Enclosing the natural occupation numbers of H₂GeS

H₂GeS is planar (yz), with Ge–S in that order along the twofold axis z. It has Ge–H = 1.55 Å, Ge–S = 2.04 Å and ∠HGeS = 124°. Ĥ is the Coulomb Hamiltonian of 10 electrons (40 more are frozen) in 9 orbitals: 12a₁² 5b₂² 13a₁² 5b₁² 6b₂² of Hartree–Fock (RHF) in cc-pVDZ, and the span of their 4 most occupied MP2 natural virtuals. Its rounded integrals define a finite-basis problem, not the continuum one. Energies are in mEh, with totals counted from E(RHF) = −2474.024 Eh. The Fock levels are 12a₁ −696 (50% on Ge), 5b₂ −520 (55% on H), 13a₁ −452 (60% on S), 5b₁ −362 (74% on S), 6b₂ −349 (90% on S), 6b₁ 132 (68% on Ge), 14a₁ 262, 7b₂ 383 and 15a₁ 473. Percentages are uncertified weights of orbitals on sets of like atoms and, below, of vectors in excitations i → a of the RHF determinant (only the largest are listed).

ψ is the lowest of 1408 ¹A₁ states (in C₂v), and n₁ ≥ … ≥ n₉ are the eigenvalues of its spin-summed one-electron density matrix. Given sharp floors L under its energy and β under the next level, bound them from the energies E and occupations of trial states φ: Ritz vectors in the Hartree–Fock determinant's Krylov spaces. Bounds are rounded outwards. Widths are taken from the printed bounds; other table entries, intermediate steps and diagnostics use unrounded values.

As an exception, sums of occupations come from their rounded bounds. The margin (±) from Weyl's inequality is rounded up.

The second ¹A₁ level (82% 5b₁ → 6b₁), rounded down, is β = 216. A verified Cholesky factorization of Ĥ − β plus a rank-one term proves that only ψ lies below it (this step needs the whole matrix, and is not timed below). A converged Temple bound gives L ≈ −71.573. By Eckart, the angle between φ and ψ has sin²θ ≤ (E − L)/(β − L). Half of any orbital's occupation is a probability, sin²α, and no measurement separates two states by more than their angle, so α moves by at most θ. By min–max this holds for each n_k.

Krylov 4 lies 0.68328 above L, so θ ≤ arcsin √(0.68328/287.573) ≈ 0.04877. Its n₆ = 0.0457 has α = 0.1517, so ψ's lies between 2 sin²(0.1517 − θ) and 2 sin²(0.1517 + θ), in [0.021, 0.080]. Its n₅ = 1.9589 has α = 1.4270, so ψ's lies between 2 sin²(1.4270 − θ) and 2 sin²(1.4270 + θ), in [1.926, 1.983]. Weyl's inequality with the trace distance gives only n₆ = 0.0457 ± 0.0975, which does not even prove it positive. The last column divides by the uncertified true n₆ = 0.0538.
φ | dimension | ms to find φ | E − L | θ ≤ | true θ (uncertified) | n₅ of φ | of ψ | n₆ of φ | of ψ | width/n₆
RHF | 1 | <0.1 | 71.6 | 0.523 | 0.25 | 2 | [1.502, 2] | 0 | [0, 0.498] | 9.3
Krylov 2 | 2 | 2 | 7.83 | 0.166 | 0.092 | 1.9686 | [1.834, 2] | 0.0286 | [0, 0.159] | 3.0
Krylov 4 | 4 | 4 | 0.683 | 0.0488 | 0.032 | 1.9589 | [1.926, 1.983] | 0.0457 | [0.021, 0.080] | 1.1
Krylov 6 | 6 | 5 | 0.0845 | 0.0172 | 0.013 | 1.9526 | [1.941, 1.963] | 0.0526 | [0.042, 0.065] | 0.43
Krylov 8 | 8 | 7 | 0.0156 | 0.00737 | 0.0062 | 1.9515 | [1.9468, 1.9559] | 0.0536 | [0.0488, 0.0585] | 0.18
Krylov 12 | 12 | 10 | 0.000533 | 0.00137 | 0.00093 | 1.9511 | [1.9502, 1.9520] | 0.0538 | [0.0529, 0.0547] | 0.033

With Krylov 12's θ ≤ 0.00137:
occupation | φ's natural orbital | in φ | α | in ψ
n₁ | 93% 12a₁ | 1.9913 | 1.5047 | [1.99092, 1.99165]
n₂ | 98% 5b₂ | 1.9874 | 1.4914 | [1.98699, 1.98786]
n₃ | 98% 6b₂ | 1.9784 | 1.4667 | [1.9778, 1.9790]
n₄ | 93% 13a₁ | 1.9633 | 1.4349 | [1.9625, 1.9640]
n₅ | 100% 5b₁ | 1.9511 | 1.4138 | [1.9502, 1.9520]
n₆ | 100% 6b₁ | 0.0538 | 0.1648 | [0.0529, 0.0547]
n₇ | 91% 14a₁ | 0.0350 | 0.1326 | [0.0342, 0.0358]
n₈ | 100% 7b₂ | 0.0253 | 0.1127 | [0.0247, 0.0260]
n₉ | 91% 15a₁ | 0.0144 | 0.0851 | [0.01397, 0.01491]

The weak occupations, from n₆ on, add up to [0.1257, 0.1315], while 10 less the others gives [0.1254, 0.1316]. Between 0.02 and 1.98, a common rule for choosing active orbitals, lie n₃ to n₈, and provably no others. Lowering L by 0.1 would widen n₆ to [0.042, 0.067], by 1 to [0.022, 0.099] and by 10 to [0, 0.235].

Varying Ge–S, with new orbitals, Krylov 12 gives:
Ge–S | E − L | β − L | θ ≤ | n₅ of φ | of ψ | n₆ of φ | of ψ
2.04 Å | 0.000533 | 288 | 0.00137 | 1.9511 (5b₁) | [1.9502, 1.9520] | 0.0538 (6b₁) | [0.0529, 0.0547]
2.40 Å | 0.00292 | 213 | 0.00371 | 1.9339 (5b₁) | [1.9312, 1.9366] | 0.0702 (6b₁) | [0.0674, 0.0730]
2.80 Å | 0.00969 | 196 | 0.00704 | 1.9146 (13a₁) | [1.908, 1.921] | 0.0915 (14a₁) | [0.085, 0.098]
3.30 Å | 0.0437 | 127 | 0.0186 | 1.9269 (13a₁) | [1.912, 1.941] | 0.0689 (14a₁) | [0.056, 0.084]

So n₆ is higher at 2.80 Å than at any other value shown.